Critical couplings of the finite-range well −r⁴ ln r in two dimensions, from Birman–Schwinger traces

In the continuum in two dimensions, H = −∇² − g v(r) (ħ = 1, mass ½), with v(r) = −r⁴ ln r for r < 1 and v = 0 beyond. Bound states with |m| = 1 appear at couplings g₁ < g₂ < …. Bound the first two from the sums Tₙ = Σⱼ gⱼ⁻ⁿ, then repeat for |m| = 2 and for |m| = 3.

Bounds are rounded outwards (lower ones down, upper ones up). Percentages come from the printed numbers.

At zero energy the radial function is r f, with f″ + 3f′/r = −g v f and f(0) = 1. It joins 1/r at r = 1 when the Jost function D(g) = f(1) + f′(1)/2 vanishes. In f = Σ(−g)ⁿfₙ, with f₀ = 1, the step from v fₙ to fₙ₊₁ turns r^p into r^(p+2)/((p + 2)(p + 4)). Logarithms follow by differentiating in p. With D = Σ(−g)ⁿdₙ, so that dₙ₊₁ = ∫₀¹ r v fₙ dr/2:

v f₀ = −r⁴ ln(r)
f₁ = 7r⁶/1152 − r⁶ ln(r)/48
d₁ = 1/72 ≈ 0.01388889
d₂ = 11/331776, d₃ = 29/910393344, d₄ ≈ 1.643887×10⁻¹¹

Decimals are shown rounded, and later steps use unrounded values. D is the determinant Π(1 − g/gⱼ) of a positive kernel, so T₁ = d₁, T₂ = d₁T₁ − 2d₂, and so on by Newton's identities:

T₂ = 1/5184 − 11/165888 = 7/55296 ≈ 0.0001265914
T₃ = 7/3981312 − 11/23887872 + 29/303464448 = 1427/1024192512 ≈ 1.393293×10⁻⁶
T₄ ≈ 1.935129×10⁻⁸ − 4.197126×10⁻⁹ + 4.424217×10⁻¹⁰ − 6.575548×10⁻¹¹ ≈ 1.553083×10⁻⁸

Positivity means Tₙ^(−1/n) < g₁ < Tₙ₋₁/Tₙ. By Bonferroni's inequalities, the first zero of D cut off at order n is a lower bound for odd n and an upper one for even n. A validated node count gives 89.58205 < g₁ < 89.58206, and brackets give each printed bound's relative error, from the middle of that interval.

n | Tₙ^(−1/n) | Tₙ₋₁/Tₙ | zero at order n
1 | 72.0 (20%) | none | 72.0 (20%)
2 | 88.87 (0.79%) | 109.8 (23%) | 92.4 (3.1%)
3 | 89.533 (0.055%) | 90.9 (1.5%) | 89.46 (0.14%)
4 | 89.5779 (0.0046%) | 89.72 (0.15%) | 89.5856 (0.0040%)

Four traces also define a 2×2 Ritz problem, (T₁ − gT₂)(T₃ − gT₄) = (T₂ − gT₃)², or g² − 1585.439g + 134081.0 = 0. Its roots G₁ ≈ 89.6383 and G₂ ≈ 1495.8 give g₁ ≤ 89.639, 2.4 times closer than T₃/T₄, and g₂ ≤ 1496. Taking G₂⁻⁴ ≈ 2.00×10⁻¹³ out of T₄ raises that trace's bound from 89.57799 to g₁ ≥ 89.57828, which removes 7.1% of its error. Taking G₁⁻² ≈ 0.00012446 out of T₂ gives g₂ ≥ 684, which is 12% below the node count's g₂ ≈ 775.88.

For |m| = 2, the divisor is (p + 2)(p + 6) and D = f(1) + f′(1)/4:
v f₀ = −r⁴ ln(r)
f₁ = r⁶/225 − r⁶ ln(r)/60
d₁ = 1/144 ≈ 0.006944444
v f₁ = −r¹⁰ ln(r)/225 + r¹⁰ ln²(r)/60
f₂ = 409r¹²/66355200 − 67r¹² ln(r)/1382400 + r¹² ln²(r)/11520
d₂ = 1/129600 + 1/207360 = 13/1036800 ≈ 0.00001253858
d₃ = 97/9555148800, d₄ ≈ 4.636533×10⁻¹²
T₂ = 1/20736 − 13/518400 = 1/43200 ≈ 0.00002314815
T₃ = 1/6220800 − 13/149299200 + 97/3185049600 = 199/1911029760 ≈ 1.041323×10⁻⁷
T₄ ≈ 7.231412×10⁻¹⁰ − 2.902449×10⁻¹⁰ + 7.049719×10⁻¹¹ − 1.854613×10⁻¹¹ ≈ 4.848474×10⁻¹⁰
Then g² − 2518.662g + 493198.5 = 0, so 213.111 ≤ g₁ ≤ 214.01 and, from T₂, 872 ≤ g₂ ≤ 2305.

For |m| = 3, the divisor is (p + 2)(p + 8) and D = f(1) + f′(1)/6:
v f₀ = −r⁴ ln(r)
f₁ = r⁶/288 − r⁶ ln(r)/72
d₁ = 1/216 ≈ 0.004629630
v f₁ = −r¹⁰ ln(r)/288 + r¹⁰ ln²(r)/72
f₂ = 83r¹²/20155392 − 19r¹² ln(r)/559872 + r¹² ln²(r)/15552
d₂ = 1/248832 + 1/373248 = 5/746496 ≈ 6.697960×10⁻⁶
d₃ = 61/13060694016, d₄ ≈ 1.908048×10⁻¹²
T₂ = 1/46656 − 5/373248 = 1/124416 ≈ 8.037551×10⁻⁶
T₃ = 1/26873856 − 5/161243136 + 61/4353564672 = 11/544195584 ≈ 2.021332×10⁻⁸
T₄ ≈ 9.3580190×10⁻¹¹ − 5.3835194×10⁻¹¹ + 2.1622695×10⁻¹¹ − 7.632191×10⁻¹² ≈ 5.373550×10⁻¹¹
Then g² − (2379456/643)g + 1242436 = 0, so 369.36 ≤ g₁ ≤ 373.5 and, from T₂, 1074 ≤ g₂ ≤ 3328.

In these two cases node counts give g₁ ≈ 213.202 and 369.89, and g₂ ≈ 1046.8 and 1349.4, so g₂/g₁ goes from 8.66 to 4.91 and 3.65. Bargmann's 1/T₁ now falls short of g₁ by 32% and 42%, and T₂^(−1/2) by 2.5% and 4.6%. Since 373.5 < 684, the first |m| = 3 level binds before the second |m| = 1 level.